A gap by homotopy, when a simple bound is too crude: one O–O σ bond and two lone pairs of cyclic ozone

Cyclic ozone (O₃, SMILES O1OO1, with its heavy atoms numbered from the left). Bond lengths in Å: O2–O3 1.37. We keep 6 electrons in 6 localized RHF/def2-SVP orbitals, and freeze the other 18. Filled in the mean field: 1 = s(O3), 2 = σ(O2–O3), 3 = p(O2). Empty: 4 = σ*(O2–O3), 5 = outer p(O2), 6 = outer sp(O3). Outer orbitals lie beyond the valence shells.
H = Σ h_pq E_pq + ½ Σ (pq|rs) (E_pq E_rs − δ_qr E_ps), where E_pq = a†_p↑ a_q↑ + a†_p↓ a_q↓. It is defined by these rounded integrals, in millihartree, with h_pq = h_qp and (pq|rs) = (qp|rs) = (rs|pq). Any others are small, and are set to zero.
h11 = −3656, h22 = −4007, h33 = −3270, h44 = −3194, h55 = −1571, h66 = −1620, h12 = −299, h14 = 196, h16 = 400, h24 = −6, h26 = 32, h35 = 495, h46 = 199
(11|11) = 867, (11|22) = 553, (11|33) = 317, (11|44) = 577, (11|55) = 301, (11|66) = 663, (22|22) = 773, (22|33) = 594, (22|44) = 715, (22|55) = 492, (22|66) = 462, (33|33) = 833, (33|44) = 596, (33|55) = 653, (33|66) = 304, (44|44) = 712, (44|55) = 495, (44|66) = 476, (55|55) = 562, (55|66) = 288, (66|66) = 561
(12|12) = 45, (13|13) = 1, (14|14) = 68, (15|15) = 3, (16|16) = 127, (23|23) = 30, (24|24) = 224, (25|25) = 11, (26|26) = 18, (34|34) = 29, (35|35) = 151, (36|36) = 2, (45|45) = 16, (46|46) = 27, (56|56) = 5
(11|12) = −4, (11|14) = 45, (11|16) = −204, (11|24) = −195, (11|26) = 22, (11|35) = −18, (11|46) = −34, (22|12) = 53, (22|14) = −75, (22|16) = −88, (22|26) = −20, (22|35) = −124, (22|46) = −40, (33|12) = 7, (33|14) = −60, (33|16) = −14, (33|24) = 187, (33|26) = −26, (33|35) = −218, (33|46) = −53, (44|12) = 29, (44|14) = −52, (44|16) = −107, (44|26) = −21, (44|35) = −138, (44|46) = −46, (55|12) = 7, (55|14) = −44, (55|16) = −14, (55|24) = 129, (55|26) = −15, (55|35) = −137, (55|46) = −39, (66|12) = −5, (66|14) = 34, (66|16) = −122, (66|24) = −124, (66|26) = 15, (66|35) = −19, (66|46) = −21
(12|14) = −50, (12|16) = 5, (12|24) = −25, (12|26) = −8, (12|35) = 5, (12|46) = 15, (13|15) = 1, (13|23) = −3, (13|25) = 2, (13|34) = −3, (13|36) = 1, (13|45) = 2, (13|56) = −1, (14|16) = −17, (14|24) = −14, (14|26) = 17, (14|35) = 19, (14|46) = −13, (15|23) = 3, (15|25) = −2, (15|34) = 3, (15|45) = −2, (16|24) = 73, (16|26) = −14, (16|46) = 26, (23|25) = −8, (23|34) = 27, (23|36) = −1, (23|45) = −17, (23|56) = 9, (24|26) = −18, (24|35) = −89, (24|46) = −24, (25|34) = −12, (25|36) = 4, (25|45) = 10, (26|35) = 21, (26|46) = −9, (34|36) = −3, (34|45) = −17, (34|56) = 7, (35|46) = 25, (36|45) = 3, (36|56) = 1, (45|56) = −5

The aim is a proved window on the lowest singlet level of one symmetry, starting from an operator below H whose levels can be written down. The exact low levels and their states were computed first, by diagonalization. No proof relies on them, but they were used to pose the problem, and help to choose the symmetry, where to start, which bounds to try or keep and when to stop. A ket such as |u22d00⟩ is the normalized, spin-adapted configuration with those occupations n1, n2, …, where u and d are single electrons that raise and lower the running spin by ½ (Condon–Shortley phases, creators in orbital order). Numbers are shown rounded, so 0.00 need not be exactly zero, and bounds are rounded outwards. Any number whose inputs aren't all shown comes from unrounded values, and a list of the lowest or largest may stop within a tie.

Setting up
Every term of H conserves the parity of n3 + n5. E₁ ≤ E₂ ≤ … are the levels of H on the 95 singlet configurations of 6 electrons with n3 + n5 even.
Measure energies from ⟨222000|H|222000⟩ = 2h11 + 2h22 + 2h33 + (11|11) + (22|22) + (33|33) + 4(11|22) + 4(11|33) + 4(22|33) − 2(12|12) − 2(13|13) − 2(23|23) = −2·3656 − 2·4007 − 2·3270 + 867 + 773 + 833 + 4·553 + 4·317 + 4·594 − 2·45 − 2 − 2·30 = −13689. The mean field of |222000⟩, F_pq = h_pq + Σ_r n_r [(pq|rr) − ½(pr|rq)], has F11 = −1095, F22 = −1015, F33 = −646, F44 = 261, F55 = 1156, F66 = 1091, F12 = −233 and F46 = −17, with the rest at most 1 in size.
The lowest diagonal energies:
  |222000⟩ at 0
  ⟨u22d00|H|u22d00⟩ = F44 − F11 − (11|44) + 2(14|14) = 261 + 1095 − 577 + 2·68 = 915 (s(O3) → σ*)
  ⟨2u2d00|H|2u2d00⟩ = F44 − F22 − (22|44) + 2(24|24) = 261 + 1015 − 715 + 2·224 = 1009 (σ → σ*)
  |220200⟩ at 1033, |22u0d0⟩ at 1451, |202200⟩ at 1625

A trial state for E₁
Let ψ be the normalized lowest state in a trial space of selected configurations, with the mean μ (an upper bound), the residual r = (H − μ)ψ and the variance σ² = |r|². Select |222000⟩. Then μ = 0.0 and σ² = 145000. Adding a configuration f, with residual r and Δ = H_ff − μ, should lower μ by the second-order gain √(Δ²/4 + r²) − Δ/2 ≈ r²/Δ. Each addition cancels its share of σ², but brings new residuals.
Candidates to add:
  |220020⟩ (p(O2)² → outer p(O2)²): r = 151, Δ = 2689, gain 8.5, share 16%
  |2uudd0⟩ (σ p(O2) → σ* outer p(O2)): r = 133, Δ = 2287.5, gain 7.7, share 12%
  |2udud0⟩: r = 101, Δ = 1964.5, gain 5.2, share 7%
  |202200⟩ (σ² → σ*²): r = 224, Δ = 1625, gain 30, share 35%
  |uu2d0d⟩: r = 97, Δ = 2657.5, gain 3.5, share 6%
  |ud2u0d⟩: r = −90, Δ = 2364.5, gain 3.4, share 6%
  |022002⟩ (s(O3)² → outer sp(O3)²): r = 127, Δ = 3402, gain 4.7, share 11%
Add all but |uu2d0d⟩ and |ud2u0d⟩, the best five of these for μ. Then μ = −50.7 and σ² = 28800. If the first level is E and the second is at least β > μ, then ⟨(H − E)(H − β)⟩ ≥ 0 gives Temple's bound E ≥ μ − σ²/(β − μ), whose last term is the loss.

Dropping every square
For any occupations ν, put ρ_pp = n_p − ν_p and, for p < q, ρ_pq = E_pq + E_qp. With a and b running over these pairs, H = c + Σ u_a ρ_a + W, where W = ½ Σ (a|b) ρ_a ρ_b and u_pq = h_pq + Σ_r [ν_r (pq|rr) − ½(pr|rq)]. Any part of W with a positive definite matrix is a sum of squares and can be dropped, as in Onsager's argument.
Take ν from |222000⟩, so that u_pq = F_pq + ½ Σ_r (ν_r − 1)(pr|rq):
  u11 = −1095 + ½(867 + 45 + 1 − 68 − 3 − 127) = −737.5
  u22 = −1015 + ½(45 + 773 + 30 − 224 − 11 − 18) = −717.5
  u33 = −646 + ½(1 + 30 + 833 − 29 − 151 − 2) = −305
  u44 = 261 + ½(68 + 224 + 29 − 712 − 16 − 27) = 44
  u55 = 1156 + ½(3 + 11 + 151 − 16 − 562 − 5) = 947
  u66 = 1091 + ½(127 + 18 + 2 − 27 − 5 − 561) = 868
  u12 = −233 + ½(−4 + 53 − 3 + 14 + 2 + 14) = −195
  u14 = −1 + ½(45 − 25 − 3 + 52 + 2 − 26) = 21.5
  u16 = −1 + ½(−204 − 8 + 1 + 13 + 122) = −39
  u35 = 0 + ½(1 − 8 − 218 + 17 + 137 − 1) = −36
  u24 = −11, u26 = −3.5
There W has the mean ½ Σ (pq|pq)⟨ρ_pq²⟩ = 68 + 3 + 127 + 224 + 11 + 18 + 29 + 151 + 2 = 633, so c = −633. The rounded matrix (a|b) is positive definite, by an exact check, once 1 is added to each (pq|pq) with p < q. As ρ_pq² ≤ 4, this shows that W ≥ −½·1·4·15 = −30. That leaves the one-electron operator 2857 + Σ u_pq E_pq. Rotating the orbitals within each symmetry to diagonalize u turns its diagonal into −923.3, −533.6, −306.0, 45.0, 948.0 and 868.9. The lowest fillings in this sector:
  222000, one singlet: 2857 − 2·923.35 − 2·533.6 − 2·306.0 = −668.9
  212100, one singlet: −668.9 + 533.56 + 44.96 = −90.4
  220200, one singlet: −668.9 + 2·306.0 + 2·45.0 = 33.1
  122100, one singlet: −668.9 + 923.3 + 45.0 = 299.4
  202200, one singlet: −668.9 + 2·533.56 + 2·45.0 = 488.2
  221010, one singlet: −668.9 + 306.03 + 948.03 = 585.2
So E₁ ≥ −669, E₂ ≥ −91, E₄ ≥ 299 and E₅ ≥ 488. With β = −91, which isn't above μ, there's no bound yet.

Putting the squares back gradually
Call that one-electron operator B. As V = H − B ≥ 0, every level of H(s) = B + sV rises with s. So start from a level of B that is high enough, and raise s, so that the level below rises towards it. A lower bound on that level there holds for all larger s, which leaves one level fewer to follow (Goerisch's and Plum's homotopy).
The eigenvalues θ₁ ≤ θ₂ ≤ … of H in a trial space of selected configurations (Ritz values) bound the levels from above. Their unit vectors φ_k, with the largest coefficient positive, have residuals r_k = (H − θ_k)φ_k outside that space. Lehmann's bound is Temple's for m states at once. If level m + 1 is at least β > θ_m, then levels 1 to m are at least the eigenvalues, in order, of the matrix L_kl = θ_k δ_kl − r_k·r_l/√((β − θ_k)(β − θ_l)). For every s, select the 64 configurations with at most three electrons moved from |222000⟩. Each bound is L's top eigenvalue. At each stage, scan all the remaining s up to 1, in steps of 0.02, and take the one with the highest bound plus 15s, which favours long steps. The rows show that s, up to two others near it and the one nearest the estimate. The homotopy was run from each of B's levels 3 to 8, in each of three trial spaces. The run below was picked, among those of at most four stages that raise s at least twice, for a wide gap at a low cost. A run with more stages reached β = 665 (computed).
At s = 0, θ₄ = 299 belongs to 0.72|u22d00⟩ + 0.69|2u2d00⟩ + …, in which ⟨V⟩ = 836. So it should reach β = 488 near s = 189/836 = 0.23. From the scan:
  s = 0.18: θ₄ = 442.9, L44 = 442.9 − 26.3/45.1 = 442.3, level 4 ≥ 442
  s = 0.22: θ₄ = 473.2, L44 = 473.2 − 51.3/14.8 = 469.7, level 4 ≥ 469
  s = 0.26: θ₄ = 503.0, too far
Take s = 0.22, so E₄ ≥ 469.
At s = 0.22, θ₃ = 248 belongs to 1.00|220200⟩ + 0.06|u2020d⟩ + …, in which ⟨V⟩ = 973. So it should reach β = 469 near s = 0.22 + 221/973 = 0.45. From the scan:
  s = 0.38: θ₃ = 403.3, L33 = 403.3 − 1820/65.7 = 375.6, level 3 ≥ 375
  s = 0.4: θ₃ = 422.5, L33 = 422.5 − 2015/46.5 = 379.2, level 3 ≥ 379
  s = 0.42: θ₃ = 441.7, L33 = 441.72 − 2220/27.28 = 360.3, level 3 ≥ 360
  s = 0.44: θ₃ = 460.9, L33 = 460.893 − 2437/8.107 = 160.3, the other entries lift the top eigenvalue to 273.0, level 3 ≥ 273
Take s = 0.4, so E₃ ≥ 379.
At s = 0.4, θ₂ = 243 belongs to 0.72|u22d00⟩ − 0.67|2u2d00⟩ + …, in which ⟨V⟩ = 775. So it should reach β = 379 near s = 0.4 + 136/775 = 0.58. From the scan:
  s = 0.54: θ₂ = 348.7, L22 = 348.7 − 274/30.3 = 339.7, level 2 ≥ 339
  s = 0.56: θ₂ = 363.4, L22 = 363.4 − 315/15.6 = 343.2, level 2 ≥ 343
  s = 0.58: θ₂ = 378.1, L22 = 378.091 − 359.14/0.909 = −17.0, level 2 ≥ −17
  s = 0.6: θ₂ = 392.6, too far
Take s = 0.56, so E₂ ≥ 343.

Closing the window on E₁
With β = 343, E₁ ≥ −50.7 − 28800/394 = −124. From here, aim for a window of at most 10 on E₁.

Improving the trial state for E₁
The largest |r| are 82 on |ud2u0d⟩, 75 on |uu2d0d⟩ and 61 on |022200⟩. Totals above each cut:
  above 50: four configurations, gain 8.4, share 67%
  above 30: seven configurations, gain 9.6, share 79%
  above 20: 14 configurations, gain 12, share 95%
  above 5: 30 configurations, gain 12, share 99.3%
This step's goal is to bring the window on E₁ below 9.2. Of the cuts on |r| that were tried (50, 30 and 20), take the highest that meets the goal. Add all above 20, which takes the trial space from six to 20 configurations. Then μ = −62.5 and σ² = 2450. So E₁ ≥ −62.5 − 2450/405.5 = −68.6.

Result
So E₁ lies in [−68.6, −62.5], a window of 6.1. Diagonalization gives E₁ = −63.29 and E₂ = 666 (computed).

A second case: 5 electrons in a doublet, with the same Hamiltonian

The aim is a proved window on the lowest doublet level of one symmetry, starting from an operator below H whose levels can be written down. Again the exact levels and states were used to pose the problem, and help to choose the symmetry, where to start, which bounds to try or keep and when to stop.

Setting up
Every term of H conserves the parity of n3 + n5. E₁ ≤ E₂ ≤ … are the levels of H on the 102 doublet configurations of 5 electrons with n3 + n5 odd.
Measure energies from ⟨22u000|H|22u000⟩ = 2h11 + 2h22 + h33 + (11|11) + (22|22) + 4(11|22) + 2(11|33) + 2(22|33) − 2(12|12) − (13|13) − (23|23) = −2·3656 − 2·4007 − 3270 + 867 + 773 + 4·553 + 2·317 + 2·594 − 2·45 − 1 − 30 = −13043. The mean field of |22u000⟩ has F11 = −1411.5, F22 = −1594, F33 = −1062.5, F44 = −320.5, F55 = 578.5, F66 = 788, F12 = −241.5, F14 = 57.5, F16 = 13.5, F24 = −172.5, F26 = 25.5, F35 = 109 and F46 = 34.5.
The lowest diagonal energies:
  |22u000⟩ at 0
  ⟨u2du00|H|u2du00⟩ = F44 − F11 − (11|44) + 1.5(13|13) + ½(14|14) = −320.5 + 1411.5 − 577 + 1.5 + ½·68 = 549.5 (s(O3) → σ*)
  ⟨u2ud00|H|u2ud00⟩ = F44 − F11 − (11|44) − ½(13|13) + 1.5(14|14) + (34|34) = −320.5 + 1411.5 − 577 − ½ + 1.5·68 + 29 = 644.5
  |2udu00⟩ at 715.5, |2uud00⟩ at 908.5, |uud200⟩ at 1323.5

A trial state for E₁
Select |22u000⟩. Then μ = 0.0 and σ² = 223000.
Candidates to add:
  |2200u0⟩ (p(O2) → outer p(O2)): r = 218, Δ = 1480, gain 31, share 21%
  |2uud00⟩ (σ → σ*): r = 195, Δ = 908.5, gain 40, share 17%
  |2udu00⟩: r = 150.6, Δ = 715.5, gain 30, share 10%
  |2u0du0⟩: r = −117, Δ = 2484.5, gain 5.5, share 6%
  |20u200⟩ (σ² → σ*²): r = 224, Δ = 1620, gain 30, share 23%
  |u2ud00⟩: r = −68.6, Δ = 644.5, gain 7.2, share 2%
  |02u002⟩: r = 127, Δ = 3429, gain 4.7, share 7%
Add all but |2u0du0⟩ and |02u002⟩, the best five of these for μ. Then μ = −107.66 and σ² = 54000. Choosing by share gives μ = −102.1, σ² = 45500.

Dropping every square
Take ν from |22u000⟩, so that u_pq = F_pq + ½ Σ_r (ν_r − 1)(pr|rq):
  u11 = −1411.5 + ½(867 + 45 − 68 − 3 − 127) = −1054.5
  u22 = −1594 + ½(45 + 773 − 224 − 11 − 18) = −1311.5
  u33 = −1062.5 + ½(1 + 30 − 29 − 151 − 2) = −1138
  u44 = −320.5 + ½(68 + 224 − 712 − 16 − 27) = −552
  u55 = 578.5 + ½(3 + 11 − 16 − 562 − 5) = 294
  u66 = 788 + ½(127 + 18 − 27 − 5 − 561) = 564
  u12 = −241.5 + ½(−4 + 53 + 14 + 2 + 14) = −202
  u14 = 57.5 + ½(45 − 25 + 52 + 2 − 26) = 81.5
  u16 = 13.5 + ½(−204 − 8 + 13 + 122) = −25
  u24 = −172.5 + ½(−50 − 10 + 9) = −198
  u35 = 109 + ½(1 − 8 + 17 + 137 − 1) = 182
  u26 = 22.5, u46 = 53
There W has the mean ½ Σ (pq|pq)⟨ρ_pq²⟩ = ½ + 68 + 3 + 127 + ½·30 + 224 + 11 + 18 + ½·29 + ½·151 + ½·2 = 557.5, so c = −557.5. The rounded matrix (a|b) is positive definite, by an exact check, once 1 is added to each (pq|pq) with p < q. As ρ_pq² ≤ 4, this shows that W ≥ −½·1·4·15 = −30. That leaves the one-electron operator 5282.5 + Σ u_pq E_pq. Rotating the orbitals within each symmetry to diagonalize u turns its diagonal into −1001.6, −1444.1, −1160.8, −475.2, 316.8 and 566.9. The lowest fillings in this sector:
  221000, one doublet: 5282.5 − 2·1001.6 − 2·1444.14 − 1160.8 = −769.8
  121100, two doublets: −769.8 + 1001.63 − 475.16 = −243.3
  211100, two doublets: −769.8 + 1444.14 − 475.16 = 199.2
  021200, one doublet: −769.8 + 2·1001.6 − 2·475.16 = 283.1
So E₁ ≥ −770, E₂ ≥ −244, E₃ ≥ −244 and E₄ ≥ 199. With β = −244, which isn't above μ, there's no bound yet.

Putting the squares back gradually
For every s, select the 84 configurations with at most three electrons moved from |22u000⟩. The homotopy was run from each of B's levels 3 to 8, in each of three trial spaces. The run below was picked, among those of at most four stages that raise s at least twice, for a wide gap at a low cost. A run with more stages reached β = 340 (computed).
At s = 0, θ₃ = −243 belongs to 0.76|u2du00⟩ − 0.44|u2ud00⟩ + …, in which ⟨V⟩ = 653. So it should reach β = 199 near s = 442/653 = 0.68. From the scan:
  s = 0.38: θ₃ = 87.6, L33 = 87.56 − 105/111 = 86.6, level 3 ≥ 86
  s = 0.48: θ₃ = 168.5, L33 = 168.5 − 175/30.5 = 162.8, level 3 ≥ 162
  s = 0.5: θ₃ = 184.4, L33 = 184.4 − 191/14.6 = 171.3, level 3 ≥ 171
  s = 0.68: θ₃ = 322.4, too far
Take s = 0.5, so E₃ ≥ 171.
At s = 0.5, θ₂ = 64 belongs to 0.72|u2du00⟩ − 0.46|2udu00⟩ + …, in which ⟨V⟩ = 579. So it should reach β = 171 near s = 0.5 + 107/579 = 0.68. From the scan:
  s = 0.62: θ₂ = 132.6, L22 = 132.6 − 62.5/38.4 = 130.97, level 2 ≥ 130
  s = 0.66: θ₂ = 155.1, L22 = 155.1 − 70.7/15.9 = 150.7, level 2 ≥ 150
  s = 0.68: θ₂ = 166.3, L22 = 166.32 − 75.2/4.68 = 150.3, level 2 ≥ 150
  s = 0.7: θ₂ = 177.5, too far
Take s = 0.66, so E₂ ≥ 150.

Closing the window on E₁
With β = 150, E₁ ≥ −107.66 − 54000/257.7 = −318. From here, aim for a window of at most 2 on E₁.

Improving the trial state for E₁
The largest |r| are 118 on |02u002⟩, 80 on |02u200⟩ and 73 on |uduu0d⟩. Totals above each cut:
  above 30: 11 configurations, gain 22, share 84%
  above 20: 21 configurations, gain 24, share 95%
  above 10: 32 configurations, gain 25, share 99%
  above 5: 41 configurations, gain 25, share 99.7%
This step's goal is to bring the window on E₁ below 1.8. Of the cuts on |r| that were tried (100, 50, 30, 20, 10 and 5), take the highest that meets the goal. Add all above 5, and then any whose new residuals are above it, which takes the trial space from six to 56 configurations. Then μ = −134.64 and σ² = 145. So E₁ ≥ −134.639 − 145/285 = −135.15.

Result
So E₁ lies in [−135.15, −134.63], a window of 0.52. Diagonalization gives E₁ = −134.674 and E₂ = 340 (computed).